Extinction rate of a population with infection, gap filling and triplet annihilation

Each site of an infinite chain is empty (0) or holds a particle (1). Strings of adjacent sites change as follows:
1 → 0 at rate 1
10 → 11 and 01 → 11 at rate 0.25 each
101 → 111 at rate 1
111 → 000 at rate 1.5
Bound the gap α above the empty state: the supremum of the rates at which the mean particle number decays exponentially from every finite start.

Bounds are rounded outwards (lower ones down, upper ones up). The percentage width comes from the printed bounds.

Let [w] count the occurrences of a pattern w, with * for any site, and let a prime denote the expected rate of change. Empty sites can be eliminated, as in [10] = [1] − [11]. Then
[1]′ = −0.5[1] − 0.5[11] + [1*1] − 5.5[111]
[11]′ = 0.5[1] − 2.5[11] + 2.5[1*1] − 5.5[111] − 3[1111]
[1*1]′ = 0.5[11] − 2[1*1] − 2[111] + 0.5[1**1] + 0.75[1*11] + 0.75[11*1] − 5[1111] − 1.5[1*111] − 1.5[111*1]
[111]′ = 0.5[11] + 1.5[1*1] − 6.5[111] + 1.25[1*11] + 1.25[11*1] − 5.5[1111] − 3[11111]

Lower bounds. These equations need not close. It is enough to find a combination F, at least a multiple of the particle number, with F′ ≤ −γF in every finite configuration; then α ≥ γ.
- F = [1] has F′ = −0.5[1] − 0.5[11] + [1*1] − 5.5[111]. On the configurations 1, 11, 101, 111, 1001, 1011, 1101, 1111, −F′/F is 0.50, 0.75, 0, 2.33, 0.50, 0.33, 0.33, 3.13. In general −F′ + 0.5F = 1.5[11] + [001] + 4.5[111] ≥ 0, which does not show decay.
- F = 5[1] − 2[11] = 3[1] + 2[01] has F′ = −3.5[1] + 2.5[11] − 16.5[111] + 6[1111]. On the configurations 1, 11, 101, 111, 1001, 1011, 1101, 1111, −F′/F is 0.70, 0.56, 0.70, 2.00, 0.70, 0.62, 0.62, 2.39. In general −F′ − 0.56F = 0.01[1] + 0.69[010] + 9.81[111] + 6[0111] ≥ 0, so α ≥ 0.56.
- F = 30[1] − 10[11] − 2[1*1] − 5[111] = 13[1] + 15[01] + 2[001] + 7[011] has F′ = −20[1] + 6.5[11] + 1.5[1*1] − 73.5[111] − [1**1] − 7.75[1*11] − 7.75[11*1] + 67.5[1111] + 3[1*111] + 3[111*1] + 15[11111]. On the configurations 1, 11, 101, 111, 1001, 1011, 1101, 1111, −F′/F is 0.67, 0.67, 0.66, 1.89, 0.68, 0.78, 0.78, 2.02. In general −F′ − 0.66F = 0.02[1] + 0.46[11] + 4.44[111] + 0.18[0010] + 69[0111] + [1001] + 8.57[1011] + 5.75[1101] + 3[00111] + 3[01101] + 21[01111] ≥ 0, so α ≥ 0.66.

Upper bounds. Ending the process once its particles span more than 3 sites only speeds the decay. The shapes 1, 11, 101, 111 then have the generator G = [[−1.5,0.5,0,0], [2,−2.5,0,0.5], [2,0,−4,1.5], [0,2,1,−5]]. The vector f = (7, 10, 7, 6) has −Gf = (5.5, 8, 5, 3) ≤ 0.800f, so α ≤ 0.800. Widths 2, 4, 6, 9, 12 with f optimized give 0.882, 0.7588, 0.75223, 0.751719, 0.751709 (the last in 4 s).

An F with F′ ≥ −γF likewise gives α ≤ γ. Linear programs over the patterns up to each length, verified in integers, give:
length | α ≥ | α ≤ | seconds
1 | fails (≈ −0.50) | 5.50 | 0.2
2 | 0.562 | 2.00 | 0.2
3 | 0.670 | 1.31 | 0.2
4 | 0.741 | 0.834 | 0.2
5 | 0.7500 | 0.769 | 0.3
6 | 0.75158 | 0.7560 | 0.6
8 | 0.751700 | 0.75200 | 17

So 0.751700 ≤ α ≤ 0.751709, a width of 0.0012% of the upper bound. Of the lengths tried, 2 is the first to prove exponential extinction.